Torsional levels of dichloroacetyl chloride

Let φ be the H–C–C–O dihedral angle of dichloroacetyl chloride (SMILES O=C(Cl)C(Cl)Cl). In cm⁻¹, on 2π-periodic functions,

H = −(d/dφ)F(d/dφ) + V, F = 0.308 − 0.001 cos φ − 0.012 cos 2φ,
V = 635 + 117 cos φ − 441 cos 2φ − 366 cos 3φ + 70 cos 4φ − 15 cos 5φ.

V was fitted to MP2/def2-TZVP energies along a relaxed scan (rms error 10 cm⁻¹), and F to the inverse reduced moment of inertia; the rounded numbers define H. Let E₀ < E₁ < … be the levels whose states are even in φ. Bound the ground level E₀ and the spacings above it, and find what they prove about the shape of dichloroacetyl chloride. All claims are about this model, not about experiment.

Bounds, including derived ones, the tabulated min U and any figure marked "at least", are rounded outwards (lower ones down, upper ones up). Percentages come from the printed numbers.

Between 0° and 180°, V peaks at 72° (1330.8) and 180° (528.0). The well at 0° has V = 0.000 and V″ = 4196.00, so its harmonic quantum is √(2·0.295000·4196.00) = 49.756 and its harmonic ground level 24.878. The well at 139° has V = 205.066 and V″ = 3567.34, so its harmonic quantum is √(2·0.307190·3567.34) = 46.816 and its harmonic ground level 228.474.

For any S(φ), Barta's inequality with exp S gives E₀ ≥ min U, where U = V − (FS′)′ − FS′². A cosine series S makes U a polynomial in cos φ, whose minimum is checked by Sturm's theorem.

S = 35 cos φ gives U ≈ 442.7 + 128.3 cos φ − 245.0 cos 2φ − 366.9 cos 3φ + 66.3 cos 4φ − 15.0 cos 5φ, with the minima 10.3 at 0° and 12.8 at 133°.

S = 53.47 cos φ + 7.623 cos 2φ gives a U with the minima 24.76459 at 5° and 24.83252 at 128°.

S = 52.99979 cos φ + 8.4842 cos 2φ − 0.329201 cos 3φ gives a U with the minima 24.772265 at 0°, 24.772266 at 8° and 64 at 128°.

cosines in S | best min U found | distance to the upper bound 24.772444, relative to the zero-point energy 24.8 | time
1 | 10.3 | 58% | 80 ms
2 | 24.7645 | 0.032% | 100 ms
3 | 24.77226 | 0.00074% | 200 ms

Excited levels need another argument. Keep cos mφ for m ≤ M. Within the omitted waves H ≥ 0.295m², and only the first 5 of them couple back, so a finite matrix bounds every level from below. That floor passes E₃ only from m ≈ √(228.2/0.295) = 27.8. The upper ends are Ritz values, and the results after this table use M = 60. Rows that would repeat the one above are left out.

M | E₀ | E₃ | time
10 | [−130, 43] | [57, 345] | 9 ms
20 | [−38, 26] | [122, 276] | 20 ms
30 | [24.7652, 24.7741] | [178, 229] | 30 ms
40 | [24.772442, 24.772445] | [228.191576, 228.191578] | 40 ms
50 | [24.772443, 24.772444] | [228.191577, 228.191578] | 60 ms

In this table Barta's bound with 3 cosines is passed at M = 40. The lowest harmonic level, 24.878, is too high by at least 0.10.

With E₁ in [122.8610, 122.8611], the spacing E₁ − E₀ is 98.088 to 98.089. The same truncation works in the other sector, where the bounds are subtracted before rounding. Among sin mφ, the lowest level is 49.283 to 49.284 above E₀. E₀ is about 503.2 below the lowest peak, at 180°.

Which levels belong to the well at 139°? A Ritz vector's residual, over the certified distance to the neighbouring levels, bounds the error in any probability (Davis–Kahan), here by 5×10⁻⁵. The weights from 72° to 180°, with its symmetric images, are:

level | energy | weight
E₀ | [24.772443, 24.772444] | ≤ 0.001
E₁ | [122.8610, 122.8611] | ≤ 0.001
E₂ | [219.0120, 219.0121] | ≤ 0.001
E₃ | [228.191577, 228.191578] | ≥ 0.999

So E₃ is the first of these levels to lie mostly in that range, and it is below the well's rim, 1330.8. That conformer of dichloroacetyl chloride is 203.41 to 203.42 cm⁻¹ above the ground level. Against the well at 0°, the minima alone would say 205.07, and the harmonic levels 203.60.

Gaps and ratios use the printed bounds unless stated. Intermediate decimals and uncertified values are each rounded from full precision.